Orientation of ⁴⁰Ca¹³⁰Te in 1.5 kV/cm and 6 GW/cm²

Treat ⁴⁰Ca¹³⁰Te as a rigid linear rotor with B = 2.201 GHz. A static field of 1.5 kV/cm acts on its dipole of 9.93 D, and a nonresonant laser of 6 GW/cm², polarized along that field, acts on its polarizability anisotropy of 14 Å³ (B3LYP/def2-TZVPPD). The coupling is 0.5034 GHz per D·kV/cm and 0.3163 GHz per Å³·GW/cm². In units of B, rounded, with constants dropped and nuclear spin ignored,

H = J² − 3.41 cos θ − 12.1 cos²θ,

where θ is the angle between axis and field. The angular momentum J has projection M = 0 on the field. Bound the lowest energy E in this sector, and its ⟨cos θ⟩. All claims are about this model, not about experiment.

Bounds, including derived ones and the tabulated min U and max U, are rounded outwards (lower ones down, upper ones up). Slacks come from the printed numbers.

Put c = cos θ and write the state's θ dependence as f(c). Then H takes f to −(1 − c²)f″ + 2cf′ + (−3.41c − 12.1c²)f. Dropping the derivatives gives E ≥ −15.51, from c = 1. The field-free state f = 1 has ⟨c⟩ = 0 and ⟨c²⟩ = 1/3, so E ≤ −4.033.

For f = exp(∫W dc) the local energy is

U = −3.41c − 12.1c² + 2cW − (1 − c²)(W′ + W²),

and Barta's inequalities put E between its least and greatest values on [−1, 1]. The least is concave in W, so finding a good polynomial W is a convex problem.

W = 1.7 gives U = −2.89 − 0.01c − 9.21c², with minima −12.09 at c = −1 and −12.11 at c = 1.

W = 1.79 + 1.42c gives U = −4.6241 − 4.9136c − 6.6523c² + 5.0836c³ + 2.0164c⁴, with minima −9.430 at c = −1 and −9.433 at c = 0.86.

W = 2.412 + 1.482c − 0.707c² gives U ≈ −7.29974 − 4.32117c − 0.62201c² + 6.41672c³ − 1.71409c⁴ − 2.09555c⁵ + 0.49985c⁶, with minima −9.1360 at c = −1, −9.1350 at c = 0.73 and −9.1360 at c = 1.

In the table, Ritz's upper bound uses a polynomial f of one degree more than W. Degree 25 gives E ≤ −9.08806087, which is 5.06 below the field-free state's energy. Slack is the distance from min U up to that bound, relative to 5.06. The moments are those of the dual optimum, an uncertified distribution on the lowest points of U.

degree of W | min U | slack | max U | Ritz | ⟨c⟩ | ⟨c²⟩ | time
0 | −12.2 | 62% | −2.8 | −6.7 | 0.000 | 1.000 | 30 ms
1 | −9.44 | 7.0% | −3.8 | −8.40 | 0.737 | 0.755 | 50 ms
2 | −9.136 | 0.95% | −6.0 | −8.94 | 0.826 | 0.735 | 60 ms
3 | −9.0948 | 0.13% | −7.6 | −9.069 | 0.839 | 0.733 | 100 ms
5 | −9.08829 | 0.0045% | −8.72 | −9.08794 | 0.841 | 0.733 | 200 ms
7 | −9.088115 | 0.0011% | −7.1 | −9.08806062 | 0.841 | 0.733 | 300 ms
10 | −9.0880634 | 5.0×10⁻⁵% | −9.051 | −9.08806087 | 0.841 | 0.733 | 500 ms

The state of degree 25 has ⟨c⟩ = 0.841 and ⟨c²⟩ = 0.733. Altogether −9.0880634 ≤ E ≤ −9.08806087, or about −20.00 GHz for ⁴⁰Ca¹³⁰Te. Barta's lower bound is closer than Ritz's upper one at degree 1, 2 and 3. The constant W = 3.41/2 would make U flat, and the bound exact, if the cos²θ coupling were W² ≈ 2.91 in place of 12.1.

E is concave in the coupling x = 3.41 of cos θ, with slope −⟨cos θ⟩. Lower bounds on either side (each from its own W), with the Ritz bound at x (rounded up), therefore enclose the slope. W of degree 0 gives E ≥ −13 at x = −6.59 and E ≥ −18 at 13.41, so (−13 + 9)/10 ≤ ⟨cos θ⟩ ≤ (−9 + 18)/10, or −0.4 ≤ ⟨cos θ⟩ ≤ 0.9. W of degree 1 gives E ≥ −7.28 at x = 0.41 and E ≥ −11.69 at 6.41, so (−7.28 + 9.08)/3 ≤ ⟨cos θ⟩ ≤ (−9.08 + 11.69)/3, or 0.60 ≤ ⟨cos θ⟩ ≤ 0.87. W of degree 10 gives E ≥ −9.0628381 at x = 3.38 and E ≥ −9.1132938 at 3.44, so (−9.0628381 + 9.0880608)/0.03 ≤ ⟨cos θ⟩ ≤ (−9.0880608 + 9.1132938)/0.03, or 0.84075 ≤ ⟨cos θ⟩ ≤ 0.84110. The mean dipole of ⁴⁰Ca¹³⁰Te along the field is between 8.3486 and 8.3522 D.

Gaps and ratios use the printed bounds unless stated. Intermediate decimals and uncertified values are each rounded from full precision. The final lower bound is the table's at degree 10.